Rydberg blockade on a 22-site fragment of the simple cubic lattice, at detuning Δ = 1

Among 22 atoms, the blockaded pairs are 1–2, 1–3, 1–9, 2–4, 2–10, 3–4, 3–5, 3–11, 4–6, 4–12, 5–6, 5–13, 6–14, 7–8, 7–9, 8–10, 9–10, 9–11, 9–17, 10–12, 10–18, 11–12, 11–13, 11–19, 12–14, 12–20, 13–14, 13–15, 13–21, 14–16, 14–22, 15–16, 17–18, 17–19, 18–20, 19–20, 19–21, 20–22, 21–22. No such pair may be doubly excited. In units of half the Rabi frequency, H = −Σ σˣᵢ − Δk on the allowed configurations, where k counts excited atoms and Δ = 1. Bound the lowest energy E₀.

Bounds, including those on Hψ/ψ, ⟨k⟩ and the cliques' levels, are rounded outwards (lower ones down, upper ones up) unless marked ≈. Widths come from the printed bounds.

Keeping the blockade only inside the cliques {1,9}, {2,4}, {3,11}, {5,6}, {7,8}, {10,12}, {13,15}, {14,16}, {17,19}, {18,20}, {21,22} enlarges the space, which can only lower the energy. Each clique is then a superatom whose drive grows as √size, with lowest level −(1 + √(1 + 4×2))/2 = −2, so E₀ ≥ −11×2 = −22.

Off-diagonal elements are ≤ 0, so E₀ ≥ min Hψ/ψ for any ψ > 0 (Barta). The N(k) configurations with k excitations leave at most F(k) atoms free to be excited. Take ψ = 1ᵏ. Then Hψ/ψ (last column) is lowest for an excited set that leaves the most free:
k | N | such a set | its free atoms | F | −k − k − F ≥
0 | 1 | {} | {1…22} | 22 | −22
1 | 22 | {7} | {1…6,10…22} | 19 | −21
2 | 192 | {1,7} | {4,5,6,10…22} | 16 | −20
3 | 872 | {1,4,5} | {7,8,10,11,14…22} | 13 | −19
4 | 2276 | {1,4,5,7} | {10,11,14…22} | 11 | −19
5 | 3564 | {1,4,5,7,10} | {11,14,15,16,17,19,20,21,22} | 9 | −19
6 | 3396 | {1,4,5,7,10,11} | {14,15,16,17,20,21,22} | 7 | −19
7 | 1962 | {1,4,5,7,10,11,17} | {14,15,16,20,21,22} | 6 | −20
8 | 694 | {1,4,5,7,10,11,15,17} | {14,20,21,22} | 4 | −20
9 | 164 | {1,4,5,7,10,11,17,20,21} | {14,15,16} | 3 | −21
10 | 26 | {1,4,5,7,10,11,14,15,17,20} | {21} | 1 | −21
11 | 2 | {1,4,5,7,10,11,14,15,17,20,21} | {} | 0 | −22
So this ψ gives E₀ ≥ −22.00. From above, ψ = 1.8ᵏ weights the rows by N×3.24ᵏ, mostly k = 5 (4.0%), k = 6 (12.3%), k = 7 (23.1%), k = 8 (26.5%), k = 9 (20.3%), k = 10 (10.4%) and k = 11 (2.6%). The unrounded weights give ⟨k⟩ ≥ 7.854, so E₀ ≤ −(1 + 2/1.8)⟨k⟩ ≤ −16.58.

Now let ψ be any function of k. Barta gives E₀ ≥ −19.79 if every ratio r(k) = ψ(k+1)/ψ(k) has F(k)r(k) ≤ 19.79 − k − k/r(k−1). Rounding each down:
  r(0) = 19.79/22 → 0.8995
  r(1) = (19.79 − 1 − 1/0.8995)/19 → 0.9304
  r(2) = (19.79 − 2 − 2/0.9304)/16 → 0.9775
  r(3) = (19.79 − 3 − 3/0.9775)/13 → 1.0554
  r(4) = (19.79 − 4 − 4/1.0554)/11 → 1.0909
  r(5) = (19.79 − 5 − 5/1.0909)/9 → 1.134
  r(6) = (19.79 − 6 − 6/1.134)/7 → 1.2141
  r(7) = (19.79 − 7 − 7/1.2141)/6 → 1.1707
  r(8) = (19.79 − 8 − 8/1.1707)/4 → 1.2391
  r(9) = (19.79 − 9 − 9/1.2391)/3 → 1.1755
  r(10) = (19.79 − 10 − 10/1.1755)/1 → 1.2829
and finally 19.79 − 11 − 11/1.2829 ≈ 0.22 ≥ 0. This is a tridiagonal eigenproblem with squared off-diagonals (k+1)F(k) = 22, 38, 48, 52, 55, 54, 49, 48, 36, 30, 11. Rayleigh's upper bound replaces F(k) by its mean (k+1)N(k+1)/N(k), giving 22, 2²×192/22 ≈ 34.9, 3²×872/192 ≈ 40.9, 4²×2276/872 ≈ 41.8, 5²×3564/2276 ≈ 39.1, 6²×3396/3564 ≈ 34.3, 7²×1962/3396 ≈ 28.3, 8²×694/1962 ≈ 22.6, 9²×164/694 ≈ 19.1, 10²×26/164 ≈ 15.9, 11²×2/26 ≈ 9.31.

Barta's and Rayleigh's bounds, each optimized separately, with parameters counted after symmetry and widths relative to the 6.9105 that driving provably gains below −11:
  ψ(k), from the two tridiagonal eigenvalues (11 parameters): [−19.7877, −16.7165], 44%
  a factor per excited atom (5 parameters): [−22.0000, −16.9363], 73%
  × a function of k (15 parameters, 0.3 s): [−19.7574, −16.9617], 40%
  × a factor per free atom (20 parameters, 0.3 s): [−18.3612, −17.7758], 8.5%
  × second-neighbour pair factors (32 parameters, 0.5 s): [−18.2205, −17.7957], 6.1%
  eigenvector (all 13,171 configurations): [−17.9106, −17.9105]

With 32 parameters, the ψ found by minimizing ⟨H⟩ has min Hψ/ψ ≈ −34.20, while Barta's best ψ has ⟨H⟩ ≈ −17.28.

Elsewhere ψ(k) gives [−4.74, −4.50] at Δ = −4, [−13.62, −11.59] at Δ = 0, [−27.96, −25.68] at Δ = 2 and [−220.56, −220.46] at Δ = 20. For large Δ the ends approach −11Δ − 11/Δ and −11Δ − 9.31/Δ.